H₄³⁺ as a kite: a lower bound from the local energy of a combination of Slater functions

An electron moves around these fixed nuclei, with positions (x, y, z) in bohr:
  1: charge 1 at (1.26, 0, 0)
  2: charge 1 at (−0.9, 0, 0)
  3: charge 1 at (−0.18, 0.72, 0)
  4: charge 1 at (−0.18, −0.72, 0)
E is the ground-state energy. In atomic units, without the constant repulsion between the nuclei, H = −∇²/2 + V, where V is the sum over the nuclei of −(charge)/(distance from the nucleus). Write Δ for ∇².
A variational calculation with many Gaussians gives E ≈ −2.9723 (computed). The task is to prove a lower bound without a basis set.

Terms that are alike share a coefficient, and are written as sums:
  Σ is over all the nuclei
  Σ_A is over nucleus 1
  Σ_C is over nuclei 3 and 4
  Σ_K is over the pairs (2, 3) and (2, 4), 1.0 apart
  Σ_L is over the pair (3, 4), 1.4 apart
  Σ_M is over the pairs (1, 3) and (1, 4), 1.6 apart
  Σ_N is over the pair (1, 2), 2.2 apart
Inside a sum, a is the electron's distance from the first nucleus and b from the second. So |∇a| = 1 and Δa = 2/a, and c = ∇a·∇b is the cosine of the angle between the directions to the two nuclei. Also r² = x² + y² + z².

For a positive function P, which may have cusps but no kink across a surface, the local energy of φ = P is
  W = Hφ/φ = V − ΔP/(2P).
For any state ψ, integration by parts gives ⟨ψ|H − W|ψ⟩ = ∫|∇ψ − ψ∇φ/φ|²/2 ≥ 0, so E ≥ inf W (Barta's inequality). If P is a linear combination of fixed functions, W ≥ a given bound is one linear constraint on the coefficients for each point, so the best bound comes from linear programs, and needs no integrals. Only a few constraints are active. Adding a multiple of f to P changes W at the rate ((V − W)f − Δf/2)/P. The sum of these rates, weighted by the active constraints' Lagrange multipliers, is the rate at which the best bound starts to change, so it gives the coefficient's sign. The exception is an f that outgrows P far away, as a negative coefficient would then make P negative. Limits are for ε → 0⁺. Where W diverges, the constraint is that its leading coefficient is not negative, and the rates are those of that coefficient. The rates use the printed coefficients. Multipliers and optimized values are only computed. The multipliers add up to 1, apart from those where W diverges, and negligible ones are left out. “Proved” means that P > 0 and W ≥ the bound were verified for all configurations by interval arithmetic on boxes, with 1/r as a coordinate far away, and with each pole bounded through its coefficient. Proved bounds are rounded down, and the gaps and their percentages come from the bounds and E as printed.

Far away, W tends to −k²/2 if P falls off as exp(−kr), so the bound can only approach E if k ≤ √(−2E) ≈ 2.44. Start with equal orbitals on all the nuclei, P = Σ(exp(−2.1a)). At a nucleus, W has a pole with coefficient 2.1/P minus the charge. For one nucleus of each kind:
  nucleus 1: P ≈ 1.079, coefficient 0.946
  nucleus 2: P ≈ 1.246, coefficient 0.685
  nucleus 3: P ≈ 1.200, coefficient 0.750
No pole is negative, and E ≥ −4.25 is proved, which leaves a gap of 1.3 to the computed E. W is lowest at (−0.2, 0, 0), 0.70 from nucleus 2, which is constraint (1).

Each new term comes from a scan of simple ones, with exponents and constants sized from the variational calculation. Every candidate in turn is added, with all the coefficients roughly optimized, and is set aside if that fails or makes them very large. One of the rest is picked by how close its bound comes to the computed E, with a penalty for a long formula. The other candidates shown are sampled afterwards, favouring those that gain, but leaving out any that beat it or nearly tie. Pairs of the candidates shown are tried too, though some may be skipped. A pair is kept only if it looks clearly better than those tried that include the term picked and have no tiny coefficient. The search also tries dropping a term that it added earlier. These tries are reported only when they are adopted.

Round 1. About 130 candidates are tried for a term βf, including these:
  f = Σ_M(b exp(−2.1a)), Δf = Σ_M((2/b − 4.2b/a + 4.41b − 4.2c) exp(−2.1a)). It outgrows P far away, so β ≥ 0.
  f = Σ_C(a² exp(−2.1a)), Δf = Σ_C((6 − 12.6a + 4.41a²) exp(−2.1a)). It outgrows P far away, so β ≥ 0.
  f = Σ_N(ab exp(−3a − 3b)), Δf = Σ_N((2a/b + 2b/a − 6a(2 + c) − 6b(2 + c) + 2c + 18ab(1 + c)) exp(−3a − 3b)).
  f = Σ_N(b² exp(−2.1a)), Δf = Σ_N((6 − 4.2b²/a + 4.41b² − 8.4bc) exp(−2.1a)). It outgrows P far away, so β ≥ 0.
  f = Σ_N(exp(−1.05a − 2.1b)), Δf = Σ_N((−2.1/a − 4.2/b + 1.1025(5 + 4c)) exp(−1.05a − 2.1b)).
With all the coefficients optimized again:
  f | rate at (1) | best β | bound
  Σ_M(b exp(−2.1a)) | −0.30 | no gain (meaning under about 1% of what is left to gain)
  Σ_C(a² exp(−2.1a)) | 0.037 | 0.68 | −4.23
  Σ_N(ab exp(−3a − 3b)) | 0.0091 | 95 | −3.67
  Σ_N(b² exp(−2.1a)) | −0.43 | no gain
  Σ_N(exp(−1.05a − 2.1b)) | 0.17 | 10 | −3.51
Keep Σ_N(exp(−1.05a − 2.1b)), so that P = Σ(exp(−2.1a)) + β Σ_N(exp(−1.05a − 2.1b)).
With β = 10, E ≥ −3.52 is proved, which leaves a gap of 0.55.
At the optimum, the active constraint is:
  (1) (−0.1, 0, 1.1), 1.3 from nuclei 3 and 4: multiplier 1

Round 2. About 130 candidates are tried for a term γf, including these:
  f = Σ_K((b − a) exp(−2.1b)), Δf = Σ_K((−2/a + 2/b − 4.2(b − a)/b + 4.2(c − 1) + 4.41(b − a)) exp(−2.1b)).
  f = Σ_L(exp(−1.05a − 1.05b)), Δf = Σ_L((−2.1/a − 2.1/b + 2.205(1 + c)) exp(−1.05a − 1.05b)).
  f = Σ_K(exp(−1.68a − 0.42b)), Δf = Σ_K((−3.36/a − 0.84/b + 0.1764(17 + 8c)) exp(−1.68a − 0.42b)).
  f = Σ_L(exp(−0.42a − 1.68b) + exp(−1.68a − 0.42b)), Δf = Σ_L((−0.84/a − 3.36/b + 0.1764(17 + 8c)) exp(−0.42a − 1.68b) + (−3.36/a − 0.84/b + 0.1764(17 + 8c)) exp(−1.68a − 0.42b)).
With all the coefficients optimized again:
  f | rate at (1) | best γ | bound
  Σ_K((b − a) exp(−2.1b)) | 0.24 | 0.18 | −3.48
  Σ_L(exp(−1.05a − 1.05b)) | 0.15 | 3.0 | −3.39
  Σ_K(exp(−1.68a − 0.42b)) | 0.094 | 0.24 | −3.50
  Σ_L(exp(−0.42a − 1.68b) + exp(−1.68a − 0.42b)) | 0.21 | 1.1 | −3.41
Keep Σ_L(exp(−1.05a − 1.05b)), so that P = Σ(exp(−2.1a)) + β Σ_N(exp(−1.05a − 2.1b)) + γ Σ_L(exp(−1.05a − 1.05b)).
With γ = 3 and β = 5, E ≥ −3.4 is proved, which leaves a gap of 0.43.
At the optimum, the active constraint is:
  (1) (−0.8, 0.6, 0), 0.61 from nucleus 2: multiplier 1

Round 3. So far k = 2.1. Try other values in P = Σ(exp(−ka)) + β Σ_N(exp(−0.5ka − kb)) + γ Σ_L(exp(−0.5ka − 0.5kb)), optimizing the coefficients for each:
  k = 1.7: −3.42
  k = 1.9: −3.32
  k = 2.1: −3.39
  k = 2.2: −3.46
  k = 2.4: −3.66
Keep k = 1.9, so that P = Σ(exp(−1.9a)) + β Σ_N(exp(−0.95a − 1.9b)) + γ Σ_L(exp(−0.95a − 0.95b)).
With γ = 7 and β = 14, E ≥ −3.33 is proved, which leaves a gap of 0.36.
At the optimum, the active constraint is:
  (1) (−0.8, 0.6, 0), 0.61 from nucleus 2: multiplier 1

Round 4. About 130 candidates are tried for a term δf, including these:
  f = Σ_C(a exp(−3a)), Δf = Σ_C((2/a − 12 + 9a) exp(−3a)).
  f = Σ_C(a exp(−1.9a)), Δf = Σ_C((2/a − 7.6 + 3.61a) exp(−1.9a)). It outgrows P far away, so δ ≥ 0.
  f = exp(−3√(1 + r²)), Δf = (9r²/(1 + r²) + 3r²/((1 + r²)√(1 + r²)) − 9/√(1 + r²)) exp(−3√(1 + r²)).
  f = Σ_N((a − b)² exp(−0.95a − 0.95b)), Δf = Σ_N((4(a − b)/a − 1.9(a − b)²/a − 4(a − b)/b − 1.9(a − b)²/b + 4(1 − c) + 1.805(1 + c)(a − b)²) exp(−0.95a − 0.95b)).
  f = x² exp(−3√(1 + r²)), Δf = (2 + 9r²x²/(1 + r²) + 3r²x²/((1 + r²)√(1 + r²)) − 21x²/√(1 + r²)) exp(−3√(1 + r²)).
  f = Σ_A(a exp(−3a)), Δf = Σ_A((2/a − 12 + 9a) exp(−3a)).
With all the coefficients optimized again:
  f | rate at (1) | best δ | bound
  Σ_C(a exp(−3a)) | 0.046 | 0.32 | −3.31
  Σ_C(a exp(−1.9a)) | 0.026 | no gain
  exp(−3√(1 + r²)) | −0.0042 | −13 | −3.28
  Σ_N((a − b)² exp(−0.95a − 0.95b)) | 0.056 | 1.5 | −3.28
  x² exp(−3√(1 + r²)) | 0.0084 | 20 | −3.20
  Σ_A(a exp(−3a)) | −0.0046 | no gain
Keep x² exp(−3√(1 + r²)), so that P = Σ(exp(−1.9a)) + β Σ_N(exp(−0.95a − 1.9b)) + γ Σ_L(exp(−0.95a − 0.95b)) + δx² exp(−3√(1 + r²)).
With δ = 20, γ = 7 and β = 8.5, E ≥ −3.21 is proved, which leaves a gap of 0.24.
At the optimum, the active constraints are:
  (1) (−0.58, 0.61, 0), 0.41 from nucleus 3: multiplier 0.76
  (2) (0.1, 0.2, 0.7), 0.92 from nucleus 3: multiplier 0.13
  (3) (−1, 0.2, 0), 0.22 from nucleus 2: multiplier 0.11

Round 5. About 130 candidates are tried for a term ηf, including these:
  f = x² exp(−3√(2 + r²)), Δf = (2 + 9r²x²/(2 + r²) + 3r²x²/((2 + r²)√(2 + r²)) − 21x²/√(2 + r²)) exp(−3√(2 + r²)).
  f = Σ_M(exp(−1.9b)/(1 + a)), Δf = Σ_M((−3.8/(b(1 + a)) + 3.61/(1 + a) − 2/(a(1 + a)²) + 3.8c/(1 + a)² + 2/(1 + a)³) exp(−1.9b)).
  f = Σ_K(exp(−1.5a − 1.5b)), Δf = Σ_K((−3/a − 3/b + 4.5 + 4.5c) exp(−1.5a − 1.5b)).
  f = Σ_K(ab exp(−3a − 3b)), Δf = Σ_K((2a/b + 2b/a − 6a(2 + c) − 6b(2 + c) + 2c + 18ab(1 + c)) exp(−3a − 3b)).
  f = Σ_N((b − a) exp(−1.9b)), Δf = Σ_N((−2/a + 2/b − 3.8(b − a)/b + 3.8(c − 1) + 3.61(b − a)) exp(−1.9b)).
  f = Σ_N((b² − a²) exp(−3b)), Δf = Σ_N((6a²/b − 18b − 9a² + 12ac + 9b²) exp(−3b)).
With all the coefficients optimized again:
  f | rates at (1), (2), (3) | weighted sum | best η | bound
  x² exp(−3√(2 + r²)) | 0.000093, −0.0049, −0.00073 | −0.00065 | −91 | −3.162
  Σ_M(exp(−1.9b)/(1 + a)) | −0.00065, −0.012, −0.11 | −0.014 | −0.29 | −3.197
  Σ_K(exp(−1.5a − 1.5b)) | 0.19, −0.049, 0.16 | 0.16 | 0.62 | −3.145
  Σ_K(ab exp(−3a − 3b)) | 0.018, −0.0048, 0.000060 | 0.013 | 5.8 | −3.124
  Σ_N((b − a) exp(−1.9b)) | 0.26, 0.15, −2.3 | −0.036 | no gain
  Σ_N((b² − a²) exp(−3b)) | 0.62, 0.17, −6.3 | −0.20 | no gain
Keep Σ_K(ab exp(−3a − 3b)), so that P = Σ(exp(−1.9a)) + β Σ_N(exp(−0.95a − 1.9b)) + γ Σ_L(exp(−0.95a − 0.95b)) + δx² exp(−3√(1 + r²)) + η Σ_K(ab exp(−3a − 3b)).
With η = 6, δ = 8, γ = 5.4 and β = 7.6, E ≥ −3.127 is proved, which leaves a gap of 0.15.

So far, P = Σ(exp(−1.9a)) + 7.6 Σ_N(exp(−0.95a − 1.9b)) + 5.4 Σ_L(exp(−0.95a − 0.95b)) + 8x² exp(−3√(1 + r²)) + 6 Σ_K(ab exp(−3a − 3b))
gives E ≥ −3.127. The gap is 5.2% of the binding energy, −E.

The search went further. Those steps are left out, as each gained little or was not proved, but they did lead to a better bound. The best one proved is E ≥ −3.113, which leaves a gap of 0.14, and comes from
  P = Σ(exp(−1.9a)) + 6.4 Σ_N(exp(−0.95a − 1.9b)) + 4 Σ_L(exp(−0.95a − 0.95b)) + 4x² exp(−3√(1 + r²)) + 7 Σ_K(ab exp(−3a − 3b)) + 0.1 Σ_M((a − b) exp(−1.9a)).